CO¹³⁺ at a bond length of 0.3 in a magnetic field of 150, m = −1: a lower bound from the local energy, built term by term

An electron moves around two fixed nuclei on the z axis: A, of charge 8, at z = −0.15, and B, of charge 6, at z = 0.15. Its distances are a from A, b from B and ρ from the axis. A magnetic field of strength 150 is parallel to z. In the symmetric gauge, and with spin left out, it adds 150²/8 times the squared distance from the axis, and 150/2 times the angular momentum about it. E is the lowest level with angular momentum −1 about the z axis. In atomic units, without the constant Coulomb energy between A and B,
  H = −∇²/2 + V, with V = −8/a − 6/b − 75 + 5625ρ²/2.
A large variational calculation gives E ≈ 11.2661 (computed), and the continuum for this symmetry starts at 75. The task is to prove a lower bound without a basis set.

Use the prolate spheroidal coordinates λ = 10(a + b)/3 and μ = 10(a − b)/3, and let p = λ² − μ², so that λ ≥ 1, −1 ≤ μ ≤ 1 and V = 2025(1 − μ²)(λ² − 1)/32 − 75 − 280λ/(3p) + 40μ/(3p). The lowest state is unique and has no nodes beyond those that its symmetry forces, so it is χ times a function of λ and μ, where χ = x − iy. As ∇²χ = 0, ∇²(χf) = χΔf, where Δf = ∇²f + 2∇χ·∇f/χ. Then
  |∇λ|² = 400(λ² − 1)/(9p), |∇μ|² = 400(1 − μ²)/(9p), ∇λ·∇μ = 0, Δλ = 1600λ/(9p), Δμ = −1600μ/(9p).

The local energy of φ = χ exp(−S) is
  W = Hφ/φ = V + ΔS/2 − |∇S|²/2.
For any state ψ of this form, integration by parts gives ⟨ψ|H − W|ψ⟩ = ∫|∇ψ − ψ∇φ/φ|²/2 ≥ 0, so E ≥ inf W (Barta's inequality). Here S must be finite inside the region. It may have cusps, but no kink across a surface, which would add a delta function to W. W is concave in the coefficients of S, so optimizing them is a convex problem with one constraint for each configuration, and only a few constraints are active. Adding a multiple of f to S changes W at the rate Δf/2 − ∇S·∇f. It can raise the best bound by at most its coefficient times the sum of these rates, weighted by the active constraints' Lagrange multipliers. Limits are for ε → 0⁺. Where W diverges, the constraint is that its leading coefficient is not negative, and the rates are those of that coefficient. The rates use the printed coefficients. Multipliers and optimized values are only computed. The multipliers add up to 1, apart from those where W diverges, and negligible ones are left out. “Proved” means that W ≥ the bound, with its denominators cleared, was verified rigorously for all configurations by Bernstein subdivision. Proved bounds are rounded down, and the gaps and their percentages come from the bounds and E as printed.

Start with S = αλ + βμ, for which
  W = −200α²(λ² − 1)/(9p) − 200β²(1 − μ²)/(9p) + 2025(1 − μ²)(λ² − 1)/32 − 75 + 40(20α − 21)λ/(9p) + 40(3 − 20β)μ/(9p).
With β = 0.15 and α = 1.1, E ≥ −102 is proved, which leaves a gap of 110 to the computed E.
At the optimum, the active constraints are:
  (1) λ = 2, μ = −1 (on the axis, 0.15 from A): W = −200α²/9 + 1600α/27 + 800β/27 − 425/3, multiplier 0.4
  (2) λ = 2, μ = 1 (on the axis, 0.15 from B): W = −200α²/9 + 1600α/27 − 800β/27 − 1195/9, multiplier 0.39
  (3) λ = 1/ε + 1, μ = 1 (far away, on the axis, on the side of B): W → −200α²/9 − 75, multiplier 0.21
Constraint (1) lies on μ = −1, where
  W = −200α²/9 − 75 + 40(20β − 3)/(9(λ² − 1)) + 40(20α − 21)λ/(9(λ² − 1)).

Each new term comes from a scan of simple ones, with constants sized from the variational wave function. Every candidate in turn is added, with all the coefficients roughly optimized, and one is picked by how much of the gap it closes, with a penalty for a long Δf. The other candidates shown are sampled afterwards, favouring those that gain, but leaving out any that beat it or nearly tie. Pairs of the candidates shown are tried too, though some may be skipped. A pair is kept only if it looks clearly better than those tried that include the term picked and have no tiny coefficient. The search also tries dropping a term that it added earlier, or changing any constant in it. These tries are reported only when they are adopted.

Round 1. About 55 candidates are tried for a term γf, including these:
  f = μ⁴/λ², Δf = 800(2μ²/λ² − μ⁴/λ⁴ − 5μ⁴/λ²)/(3p).
  f = μ/λ², Δf = −800(μ/λ⁴ + μ/λ²)/(3p).
  f = μ³, Δf = 800(μ − 3μ³)/(3p).
  f = (1 − μ²)(λ² − 1), Δf = 3200/9.
  f = μ⁴, Δf = 1600(3μ² − 7μ⁴)/(9p).
  f = μ⁶, Δf = 800(5μ⁴ − 9μ⁶)/(3p).
  f = μ²(1 − μ²)(λ² − 1)/λ, Δf = −800(1/λ − μ²/λ³ − λ − 12μ²/λ + μ⁴/λ³ + 9λμ² + 15μ⁴/λ − 12λμ⁴)/(9p).
With all the coefficients optimized again:
  f | rates at (1), (2), (3) | weighted sum | best γ | bound
  μ⁴/λ² | −24, −24, 0 | −19 | −0.32 | −97
  μ/λ² | 1.7, −1.7, 0 | 0.017 | no gain (meaning under about 1% of what is left to gain)
  μ³ | 89, −89, 0 | 0.89 | no gain
  (1 − μ²)(λ² − 1) | 180, 180, 180 | 180 | 0.63 | 2
  μ⁴ | −120, −120, 0 | −95 | −0.12 | −95
  μ⁶ | −180, −180, 0 | −140 | −0.079 | −96
  μ²(1 − μ²)(λ² − 1)/λ | 89, 89, 0 | 70 | no gain
Keep (1 − μ²)(λ² − 1), so that S = αλ + βμ + γ(1 − μ²)(λ² − 1).
With γ = 0.63, β = 0.15 and α = 1.05, E ≥ 2 is proved, which leaves a gap of 9.3.
At the optimum, the active constraints are:
  (1) λ = 1.67, μ = −0.68 (0.15 from A): multiplier 1
  (2) λ = 1 + ε, μ = 1 (at B): εW → 400α/9 − 400β/9 − 40, multiplier 0.22
  (3) λ = 1, μ = ε − 1 (at A): εW → 400α/9 + 400β/9 − 160/3, multiplier 0.031

Round 2. About 55 candidates are tried for a term δf, including these:
  f = λμ³, Δf = 800λ(3μ − 7μ³)/(9p).
  f = 1/(2 + λ − μ), Δf = (800(λ² − μ²)/(2 + λ − μ)³ − 1600(λ + μ)/(2 + λ − μ)²)/(9p).
  f = ln(10 + λ² − μ²), Δf = (1600(λ² − μ² − λ⁴ + μ⁴)/(10 + λ² − μ²)² − 800(2 − 5λ² − 5μ²)/(10 + λ² − μ²))/(9p).
  f = ln(4 + μ), Δf = (400(μ² − 1)/(4 + μ)² − 1600μ/(4 + μ))/(9p).
With all the coefficients optimized again:
  f | rates at (1), (2), (3) | weighted sum | best δ | bound
  λμ³ | −11, −89, 89 | −28 | −0.082 | 3.9
  1/(2 + λ − μ) | 1.6, −22, 0 | −3.2 | −1.0 | 3.8
  ln(10 + λ² − μ²) | −1.3, 18, 18 | 3.2 | 1.8 | 5.3
  ln(4 + μ) | 2.2, −8.9, 15 | 0.71 | 2.8 | 2.6
Keep ln(10 + λ² − μ²), so that S = αλ + βμ + γ(1 − μ²)(λ² − 1) + δ ln(10 + λ² − μ²).
With δ = 1.8, γ = 0.66, β = 0.2 and α = 0.41, E ≥ 5.1 is proved, which leaves a gap of 6.2.
At the optimum, the active constraints are:
  (1) λ = 1.59, μ = −0.56 (0.15 from A): multiplier 0.95
  (2) λ = 1, μ = 0.5 (between A and B, 0.075 from B): multiplier 0.04
  (3) λ = 1, μ = −0.3 (between A and B, 0.11 from A): multiplier 0.01
Constraint (2) lies on λ = 1, where
  W = 1600γ/9 − 75 + 40(20α − 21)/(9(1 − μ²)) + 40(3 − 20β)μ/(9(1 − μ²)) + 1600δ/(9(1 − μ²)(11 − μ²)) + 1600δμ²/(9(1 − μ²)(11 − μ²)) − 400δ/(9(11 − μ²)) − 800δμ²/(9(11 − μ²)²) − 200(β − 2δμ/(11 − μ²))²/9.

Round 3. About 50 candidates are tried for a term ηf, including these:
  f = μ/(0.5 + λ), Δf = (−1600μ/(0.5 + λ) − 1600λμ/(0.5 + λ)² + 800μ(λ² − 1)/(0.5 + λ)³)/(9p).
  f = μ/λ, Δf = −800(μ/λ³ + 3μ/λ)/(9p).
  f = 1/λ, Δf = −800(1/λ³ + 1/λ)/(9p).
  f = μ⁴.
  f = ln(2 + μ), Δf = (400(μ² − 1)/(2 + μ)² − 1600μ/(2 + μ))/(9p).
  f = λμ³.
  f = λμ, Δf = 0.
With all the coefficients optimized again:
  f | rates at (1), (2), (3) | weighted sum | best η | bound
  μ/(0.5 + λ) | −1.9, −67, 24 | −4.2 | −0.43 | 6.3
  μ/λ | −4.7, −120, 45 | −8.8 | −0.19 | 6.2
  1/λ | 11, −120, −98 | 4.7 | 0.10 | 5.5
  μ⁴ | 25, 36, 22 | 25 | 0.061 | 6.2
  ln(2 + μ) | −2.0, −28, 1.7 | −3.0 | −0.63 | 6.4
  λμ³ | −33, 36, −38 | −30 | −0.091 | 7.0
  λμ | 7.1, −1.4, −13 | 6.6 | 0.14 | 5.6
Keep λμ³, so that S = αλ + βμ + γ(1 − μ²)(λ² − 1) + δ ln(10 + λ² − μ²) + ηλμ³.
With η = −0.09, δ = 1.6, γ = 0.65, β = 0.22 and α = 0.52, E ≥ 6.9 is proved, which leaves a gap of 4.4.

So far, S = 0.52λ + 0.22μ + 0.65(1 − μ²)(λ² − 1) + 1.6 ln(10 + λ² − μ²) − 0.09λμ³
gives E ≥ 6.9. The gap is 3.9% of the first one, and 6.9% of the binding energy. Optimized, all the terms give 7.0, and leaving out one that was added earlier would give:
  without (1 − μ²)(λ² − 1): −98
  without ln(10 + λ² − μ²): 3.9

The search went further. Those steps are left out, as each gained little or was not proved, but they did lead to a better bound. The best one proved is E ≥ 7.5, which leaves a gap of 3.8, and comes from
  S = 0.511λ + 0.17μ + 0.652(1 − μ²)(λ² − 1) + 1.6 ln(10 + λ² − μ²) − 0.06λμ³ − 0.07μ²(1 − μ²)(λ² − 1)/λ.